Inner projections for two anyons with statistics parameter 2/3 in a trap, with inverse-quartic repulsion

Two anyons in a plane gain the phase exp(iπα), α = 2/3, on exchange, and their wavefunction vanishes at contact. They have H = ½(p₁² + p₂² + r₁² + r₂²) + V in oscillator units, with V = 5/r⁴ at distance r. E is the lowest level with relative angular momentum −2 + α and an unexcited centre of mass.

Bounds are rounded outwards (lower ones down, upper ones up). Gaps come from the printed numbers.

Write the state as f(r) times the free r^(4/3) exp(−r²/4). On f, H = 10/3 + K + V, and means ⟨…⟩ have the weight r^(11/3) exp(−r²/2). Here Krᵏ = k rᵏ − k(k + 8/3) rᵏ⁻², so Kr = −(11/3)/r + r and Kr² = −28/3 + 2r². Its levels are 0, 2, 4, … ⟨Krᵏ⟩ = 0 and ⟨r⟩ = μ = √2 Γ(17/6)/Γ(7/3) ≈ 2.048363 give ⟨r⁻¹⟩ = (3/11)μ, ⟨r²⟩ = 14/3, ⟨r³⟩ = (17/3)μ, ⟨r⁴⟩ = 280/9, ⟨r⁵⟩ = (391/9)μ, ⟨r⁶⟩ = 7280/27, ⟨r⁷⟩ = (11339/27)μ and ⟨r⁸⟩ = 232960/81.

Schwarz's inequality gives V ≥ |g⟩⟨g|/⟨g²/V⟩ for any g. Choosing g = (K − ε)f makes this weaker repulsion solvable: it lifts as many of K's levels above ε as the quadratic form G = ⟨fg⟩ + ⟨g²/V⟩ has negative directions. Try f = 1, with Kf = 0 and 1/V = r⁴/5:
⟨r⁴f²⟩ = ⟨r⁴⟩ = 280/9.
So G = (56/9)ε² − ε, negative from 0 to 0.161. Hence E − 10/3 ≥ 0.160.

At ε = 0.553, one level must be lifted:
f = 1 − 7.2r + 0.54r²
g = 26.4/r − 5.593 − 3.2184r + 0.78138r²
⟨fg⟩ ≈ ⟨26.4/r − 195.673 + 51.3072r + 20.93364r² − 7.363872r³ + 0.4219452r⁴⟩ ≈ −50.487
⟨g²/V⟩ ≈ ⟨139.392r² − 59.06208r³ − 27.72997r⁴ + 15.45158r⁵ + 0.3235164r⁶ − 1.005917r⁷ + 0.1221109r⁸⟩ ≈ 50.365.
G ≈ −0.122 < 0, so E − 10/3 ≥ 0.553. Bazley's projection on 1, 2, 4, 8 and 16 of K's eigenfunctions gives 0.160, 0.301, 0.464, 0.553 and 0.5733.

Building f from the first n of 1, r, r², …, with Rayleigh–Ritz in the same, encloses E − 10/3. Gaps are relative to V's shift of this level, about 0.575.
n | lower | upper | gap | time
2 | 0.45 | 0.60 | 26% | 7 ms
3 | 0.553 | 0.595 | 7.3% | 9 ms
4 | 0.570 | 0.588 | 3.1% | 10 ms
6 | 0.5724 | 0.5760 | 0.63% | 20 ms
8 | 0.5736 | 0.5751 | 0.26% | 30 ms
12 | 0.574548 | 0.574641 | 0.016% | 60 ms
16 | 0.574566 | 0.574595 | 0.0050% | 0.098 s
24 | 0.57458273 | 0.57458367 | 0.00016% | 0.23 s
So 3.90791606 ≤ E ≤ 3.90791701.